Is there a bond in the 1sσ state of NeH¹⁰⁺?

An electron in ℝ³ has H = −½Δ − 10/r_A − 1/r_B in atomic units, with A and B fixed R apart. In ξ = (r_A+r_B)/R and η = (r_B−r_A)/R, the level that becomes 1s in the united atom, 1sσ, has axial angular momentum m = 0, no node in ξ and no node in η. With its energy E(R), does W = E + 10/R have a well, or dip under its limit at infinite R?

Bounds are rounded outwards (lower ones down, upper ones up), with R²E rounded down, distances after "good to" up and chords' coefficients to the nearest. The percentage and the limit on t come from the printed numbers, and are rounded down.

At large R, 1sσ becomes A's n = 1 parabolic state with n₁ = 0, n₂ = 0, at −50. There W ≈ −50 + 9/R (uncertified), which repels at long range through the charges 1 and 9 of the fragments.

With E = −2p²/R², 2r_Ar_B(H−E) is the sum of X = −∂(ξ²−1)∂ + p²(ξ²−1) − 11Rξ on ξ > 1 and Y = −∂(1−η²)∂ + p²(1−η²) − 9Rη on |η| < 1. X's lowest eigenvalue α and Y's lowest β grow with p and cancel at the level, so 1sσ lies above a trial energy exactly when α + β > 0 there. On Laguerre and Legendre series, X and Y are diagonal plus a sum of squares. Dropping the squares beyond a cut gives exact floors under α and β, and zeroing the coefficients beyond it gives ceilings. At R = 2, cuts at N Laguerre and L Legendre terms give:
N | L | W ≥ | W ≤ | above −50?
2 | 2 | −176.57 | −14.27 | undecided
2 | 4 | −126.41 | −31.69 | undecided
2 | 6 | −69.97 | −42.04 | undecided
2 | 8 | −47.91 | −45.09 | yes
2 | 10 | −45.64 | −45.47 | yes
2 | 12 | −45.51 | −45.49 | yes

By the virial theorem the product RE falls as R grows, with slope −⟨−½Δ⟩. So a floor under E at R keeps W ≥ −50 inwards as far as (RE + 10)/(−50). From R = 2:
E(2) ≥ −50.6, so RW ≥ 2×(−50.6) + 10 = −91.2, good to 1.83.
E(1.83) ≥ −50.6, so RW ≥ 1.83×(−50.6) + 10 = −82.598, good to 1.66.
E(1.66) ≥ −50.7, so RW ≥ 1.66×(−50.7) + 10 = −74.162, good to 1.49.
E(1.49) ≥ −50.7, so RW ≥ 1.49×(−50.7) + 10 = −65.543, good to 1.32.
E(1.32) ≥ −50.8, so RW ≥ 1.32×(−50.8) + 10 = −57.056, good to 1.15.
E(1.15) ≥ −50.9, so RW ≥ 1.15×(−50.9) + 10 = −48.535, good to 0.98.
E(0.98) ≥ −51.1, so RW ≥ 0.98×(−51.1) + 10 = −40.078, good to 0.81.
E(0.81) ≥ −51.3, so RW ≥ 0.81×(−51.3) + 10 = −31.553, good to 0.64.
E(0.64) ≥ −51.6, so RW ≥ 0.64×(−51.6) + 10 = −23.024, good to 0.47.
E(0.47) ≥ −52.2, so RW ≥ 0.47×(−52.2) + 10 = −14.534, good to 0.3.
E(0.3) ≥ −53.4, so RW ≥ 0.3×(−53.4) + 10 = −6.02, good to 0.13.
E(0.13) ≥ −56.6, so RW ≥ 0.13×(−56.6) + 10 = 2.642, which isn't negative.
These 12 steps (60 ms) prove W ≥ −50 for all R ≤ 2. They exclude neither a well above −50 nor one beyond 2. The 9/R alone would allow steps of 9/50 ≈ 0.18; the first is 0.17, and the shortest but the last 0.17.

As the lowest level of its symmetry, 1sσ also has a concave R²E, since in lengths scaled by R it is the minimum of expectation values that are linear in R. So its chords are floors, and 5 of them (with coefficients shown rounded) do the same work:
0 to 0.1: R²E from 0 to −0.575, so W ≥ 4.25/R ≥ 42.500
0.1 to 0.2: R²E from −0.575 to −2.2, so W ≥ 1.05/R² − 6.25/R ≥ −5.000
0.2 to 0.5: R²E from −2.2 to −13.01, so W ≥ 5.00667/R² − 26.0333/R ≥ −33.842
0.5 to 1: R²E from −13.01 to −51.01, so W ≥ 24.99/R² − 66/R ≥ −43.578
1 to 2: R²E from −51.01 to −202.01, so W ≥ 99.99/R² − 141/R ≥ −49.708

At R = 2, E ≤ −50.500 lies at least 0.5 under −50, which is at least 10% of the repulsion 10/2. Multiplying both charges by t and dividing R by t multiplies E by t² and the repulsion by t³, so 1sσ would dip under its limit for t < 0.1.